6 particles with the inverse-cube repulsion 1/r³ in a periodic 2D cell

6 identical classical particles lie in a periodic cell of area 6, which is a 1 : √2 rectangle. They and their images interact by v(r) = 1/r³. Enclose e₀, the least value of the energy per particle e.

Bounds, including those on the frustration, are rounded outwards (lower ones down, upper ones up). Gaps come from the printed bounds.

The edges are 2.06, 2.913, and the wave exp(2πik·x) with indices (n₁ n₂) has k² = q/8.485, where q = 2n₁² + n₂². Take Ewald's split v = s + w with s = ∫ exp(−τr²) τ^(1/2) dτ/Γ(3/2) over τ > π, and let a hat denote the Fourier transform. Then e = b + ½ Σ s(r) + ½ Σ m ŵ(k). The first sum is over a particle's partners and images, averaged over particles, and the second over k ≠ 0, with m = |Σ exp(2πik·x)|²/36. The constant is b = [ŵ(0) − w(0)]/2 = 4.18879. Both sums are nonnegative, so e₀ ≥ 4.188.

A Bravais lattice fits if its reciprocal basis has integer indices with determinant ±6. The best found are:
basis | q | first three r (partners) | ½ Σ s | ½ Σ m ŵ | e, at most
(2 1) (0 3) | 9, 9 | 1.03 (4), 1.189 (2), 1.682 (2) | 0.1712 | 0.1108 | 4.4708
(2 0) (1 3) | 8, 11 | 0.971 (2), 1.139 (4), 1.784 (4) | 0.18450 | 0.11734 | 4.4907
(2 0) (0 3) | 8, 9 | 0.971 (2), 1.03 (2), 1.415 (4) | 0.20635 | 0.12928 | 4.5245
(1 2) (2 −2) | 6, 12 | 0.841 (2), 1.189 (2), 1.456 (4) | 0.387 | 0.214 | 4.790
None of 304 numerical descents beats the first.

Following Delsarte and Yudin, move a function g(x) = Σ g_k cos(2πk·x)/6 from the first sum to the second. Both stay nonnegative if g lies below s summed over images and g_k ≥ −ŵ(k), and the bound rises by [g₀ − g(0)]/2. Linear programs find g, and Taylor bounds on boxes prove the inequality. Gaps are relative to the 0.282 between b and the upper bound. Unused waves have g_k = 0, so their ½ Σ m ŵ is dropped, which is listed for the best trial on the same scale. The relaxed (dual) optimum can give an unused wave an impossible m ≤ −0.002, and the first with k² < 5.5 is named.
q up to | waves | lower bound | gap | dropped | violated | seconds
2 | 4 | 4.251 | 78% | 39% | m(1 1) = −0.30 | 0.1
4 | 10 | 4.345 | 45% | 39% | m(2 0) = −0.15 | 0.2
9 | 22 | 4.4192 | 18% | 4.6% | m(0 4) = −0.24 | 0.2
19 | 46 | 4.4664 | 1.6% | under 0.1% | m(3 2) = −0.12 | 0.2
27 | 64 | 4.4673 | 1.2% | under 0.1% | m(2 6) = −0.022 | 0.3
41 | 92 | 4.4673 | 1.2% | under 0.1% | m(2 6) = −0.022 | 0.09
So 4.4673 ≤ e₀ ≤ 4.4708.

Some waves of the best certificate, with m averaged over those related by symmetry (uncertified; 0 means zero within the solvers' tolerance):
indices | number | q | k | ŵ | ŵ + g_k | m, relaxed | m, trial
(0 1) | 2 | 1 | 0.343 | 3.40 | 3.40 | 0 | 0
(1 0) | 2 | 2 | 0.485 | 1.71 | 1.56 | 0 | 0
(1 1) | 4 | 3 | 0.595 | 0.943 | 0.788 | 0 | 0
(0 2) | 2 | 4 | 0.687 | 0.547 | 0.272 | 0 | 0
(1 2) | 4 | 6 | 0.841 | 0.199 | 0 | 0.0047 | 0
(2 0) | 2 | 8 | 0.971 | 0.0773 | 0 | 0.0076 | 0
(0 3) | 2 | 9 | 1.030 | 0.0489 | 0 | 0.98 | 1
(2 1) | 4 | 9 | 1.030 | 0.0489 | 0 | 0.46 | 0.50
(1 3) | 4 | 11 | 1.139 | 0.0200 | 0 | 0.0012 | 0
(2 2) | 4 | 12 | 1.189 | 0.0129 | 0 | 0.56 | 0.50
Over all waves, and from unrounded values, the trial's ½ Σ (ŵ + g_k) m is under 1% of the gap, and its pairs' s − g is the rest.

The infinite triangular crystal has e = 4.4464. This cell provably frustrates it, by between 0.020 and 0.025 per particle.